Relaxation rate of a birth–death process with mate-limited reproduction

A count n = 0, 1, 2, … rises by one at rate b(n) = 0.5(n + 1) + n²/(n + 2) (stimulated and spontaneous emission + mate-limited reproduction) and falls by one at rate d(n) = 3n (decay). Bound the generator's gap Δ, with no cut-off on n.

Bounds are rounded outwards (lower ones down, upper ones up), and the constant B in Hardy's inequality is rounded up. Percentages come from the printed bounds.

For any observable f, the differences f(n+1) − f(n) decay under a tridiagonal matrix whose row n is −d(n), a(n) = b(n) + d(n+1), −b(n+1). Constants drop out, so its lowest level is Δ. A positive trial vector with successive ratios v(n) gives Chen's Barta-type bound Δ ≥ inf κ(n), κ = a(n) − d(n)/v(n−1) − b(n+1)v(n).
With v = 1, κ = (3n² + 15n + 26)/[2(n + 2)(n + 3)], and runs 13/6, 11/6, 1.7, 49/30, 67/42, 11/7, …. Its infimum is the limit n → ∞, so Δ ≥ 3/2.
With v = 7/6, κ = (15n³ + 201n² + 664n + 980)/[84(n + 2)(n + 3)], and runs 35/18, 155/84, 1.92, 2.06, 31/14, 50/21, …. Its least value is at n = 1, so Δ ≥ 155/84.

From π(n+1)/π(n) = b(n)/d(n+1), the equilibrium π runs 0.820, 0.137, 0.030, 0.0084, 0.0027, …, with median 0. Hardy's inequality gives Δ ≥ 1/(4B), where B is the largest product of a tail's probability and the resistance Σ1/(πb) between it and the median. From the unrounded π, the largest is 0.1797 × 2.438 for n ≥ 1. So Δ ≥ 1/(4 × 0.439) ≥ 0.569.

To force κ ≥ x, take p(n) = b(n+1)v(n) from the pivots p(n) = a(n) − x − b(n)d(n)/p(n−1):
n | b | d | a | p at x = 1.96, rounded down | at 1.97, up
0 | 0.5 | 0 | 3.5 | 1.54 | 1.53
1 | 4/3 | 3 | 22/3 | 2.77 | 2.75
2 | 2.5 | 6 | 11.5 | 4.12 | 4.08
3 | 3.8 | 9 | 15.8 | 5.53 | 5.45
4 | 31/6 | 12 | 121/6 | 6.99 | 6.83
5 | 46/7 | 15 | 172/7 | 8.5 | 8.17
6 | 8 | 18 | 29 | 10 | 9.41
7 | 85/9 | 21 | 301/9 | 11.6 | 10.4
8 | 10.9 | 24 | 37.9 | 13.3 | 10.8
9 | 136/11 | 27 | 466/11 | 15.3 | 9.49
10 | 83/6 | 30 | 281/6 | 17.7 | 1.14
11 | 199/13 | 33 | 667/13 | 20.8 | −393
12 | 235/14 | 36 | 781/14 | – | –
As p(11) ≥ (6/5)b(12), continue with v = 6/5. Then κ(12 + j) − 1.96 ≥ (10j³ + 387j² + 4873j + 20010)/[50(j + 14)(j + 15)] ≥ 0, so Δ ≥ 1.96. The pivot −393 shows that a finite block has a level at or below 1.97, so Δ ≤ 1.97.

The same two tests, with x optimized:
pivots kept | tail v | Δ ≥ | Δ ≤ | width over the best upper bound | seconds
3 | 10/9 | 1.946 | 2.32 | 19% | 0.05
5 | 11/10 | 1.954 | 2.08 | 6.4% | 0.06
8 | 21/20 | 1.96488 | 1.985 | 1.0% | 0.05
11 | 21/20 | 1.96533 | 1.9687 | 0.17% | 0.06
14 | 21/20 | 1.96546 | 1.96598 | 0.026% | 0.06
16 | 51/50 | 1.96549 | 1.96563 | 0.0071% | 0.05
19 | 51/50 | 1.96549 | 1.96552 | 0.0015% | 0.06

So 1.96549 ≤ Δ ≤ 1.96552, a width of 0.0015% of the upper bound. Hardy reaches 29% of that bound, and v = 7/6 reaches 94%. The test function n has ⟨b⟩/Var n ≈ 0.725/0.366, about 1.01 times that bound (uncertified).